Rabi-coupled bosons on the simple cubic lattice at filling 1

Each site of the infinite simple cubic lattice holds any number of bosons a and b, with n = n_a + n_b. A site has 6 neighbours.
H = −Σ_⟨ij⟩ K_ij + Σ u_i, with K_ij = a_i†a_j + b_i†b_j + h.c. and u = 8n_a(n_a − 1) + 8n_b(n_b − 1) + 48n_a n_b − (a†b + b†a).
Bound e, the lowest energy per site at mean density ⟨n⟩ = 1.

Bounds and percentage ranges are rounded outwards (lower ends down, upper ends up). Gaps and other percentages come from the printed numbers.

Anderson's bound writes H as a sum of overlapping cluster Hamiltonians h, each at least its lowest level. Single bonds need no chemical potential here. Each h conserves N = Σ n, so small N can be diagonalized (levels at or near the minimum are rounded down, to certified floors). For the tail of large N, h is bounded by a sum of one-site floors, since ±K_ij ≤ n_i + n_j, and minimizing over the composition, with a†b + b†a ≤ n, gives u ≥ 8n² − 9n.
A bond has h = −K₁₂ + (1/6)(u₁ + u₂). On |b, b⟩, |a, b⟩, |a, a⟩, |b², 0⟩, |ab, 0⟩, |a², 0⟩ (symmetrized) it is [0, −(1/6)√2, 0, −2, 0, 0; −(1/6)√2, 0, −(1/6)√2, 0, −2, 0; 0, −(1/6)√2, 0, 0, 0, −2; −2, 0, 0, 8/3, −(1/6)√2, 0; 0, −2, 0, −(1/6)√2, 8, −(1/6)√2; 0, 0, −2, 0, −(1/6)√2, 8/3]. For N = 0…2 the lowest levels are 0, −1.167, −1.2118. For whole n the floor is (4/3)n² − 2.5n ≥ 1.5n − 8/3 on each end, so h ≥ 1.5N − 16/3, which is at least −0.8334 from N = 3 on. So e ≥ 3 × (−1.2118) ≥ −3.636.

For the star of bonds around a site, let h be 0.59u − 3.2n at the centre, plus the mean of 0.41u − 1.12n − 3K over its 6 neighbours. For N = 0…10 the lowest levels are 0, −4.173, −4.96, −5.575, −6.045, −6.378, −6.563, −6.5675, −6.334, −5.927, −5.352, and none is below −4.616 from there to N = 14. For whole n the floor is 4.72n² − 11.51n ≥ 1.4n − 8.19 on the centre and (41/75)n² − (781/600)n ≥ 1.4n − 193/60 on each of 6 tips, so h ≥ 1.4N − 27.49, which is at least −6.49 from N = 15 on. The stars add up to H with u replaced by u − 4.32n, so e ≥ 4.32 − 6.5675 ≥ −2.248.

Trial states bound e from above. The best Gutzwiller product of one-site states that was found has probabilities P(0), P(1), … ≈ 0.143, 0.718, 0.134, 0.005, <0.001, … with |⟨a⟩| = 0.15 and |⟨b⟩| = 0.78. From its unrounded amplitudes, on-site energy 1.9853 and hopping −3.7457 give e ≤ −1.760. Products of clusters of 2 sites, holding 1/6 of the bonds, give −1.782. Those of 3 sites, holding 2/9 of the bonds, give −1.789.

In the table, a cluster's bonds first have equal weights within a class, each with its share of its ends. Then each u, n and bond gets its own weight. The chemical potential is optimized for every entry. Sectors up to the listed N are certified one by one, on symmetric states, which hold the lowest level by Perron–Frobenius. Gaps from the reweighted bounds to −1.789 are relative to T = 3.74, the size of the hopping energy in the cluster product.
clusters | sites | N ≤ | states in the largest sector | e ≥ (equal) | e ≥ (reweighted) | gap | seconds
bonds | 2 | 18 | 670 | −3.636 | −3.636 | 49% | 0.2
pairs of adjacent bonds | 3 | 6 | 246 | −3.037 | −2.976 | 32% | 0.1
4-rings | 4 | 8 | 939 | −2.728 | −2.728 | 25% | 0.1
stars | 7 | 15 | 150658 | −2.276 | −2.248 | 12% | 63

Once averaged over the lattice's symmetries, a state has the same ⟨n⟩, ⟨u⟩ and ⟨K⟩ throughout each class, and reweighting exploits that. The optimum of the equally weighted stars has these uncertified averages:
part | averages | its best share of the class's u or K
α: 1 site of degree 6 | ⟨n⟩ = 1.00, ⟨u⟩ = 1.57 | 0.59
β: 6 sites of degree 1 | ⟨n⟩ = 1.00, ⟨u⟩ = 0.98 | 0.41
6 bonds α–β | ⟨K⟩ = 1.18 | 1.00
After reweighting, ⟨u⟩ = 1.40 on sites and ⟨K⟩ = 1.21 on bonds. Leaving the weights of n or of u unoptimized gives −2.255 or −2.276. With all weights free, also making equivalent sites agree on every P(n) up to n = 4 gives −2.246. At the reweighted optimum (−2.248) the 7-site cluster has N = 7, and P(n) ≈ 0.117, 0.769, 0.111, 0.003, <0.001, … on a site of degree 6, against 0.141, 0.722, 0.132, 0.005, <0.001, … in the cluster product. Thus −2.246 ≤ e ≤ −1.789, and the Gutzwiller bound is too high by 0.77% to 13% of T.

With the hopping scaled by s, using reweighted 4-rings:
s | e ≥ | Gutzwiller e ≤
1/4 | −1.092 | −1.000
1/2 | −1.383 | −1.000
3/4 | −1.914 | −1.061
5/4 | −3.790 | −2.800
3/2 | −4.999 | −3.970
2 | −7.626 | −6.511
As e is concave in s, the true hopping energy at s = 1 is at least (−7.626 + 1.789)/1 = −5.837 and at most (−1.789 + 1.092)/0.75 < −0.929.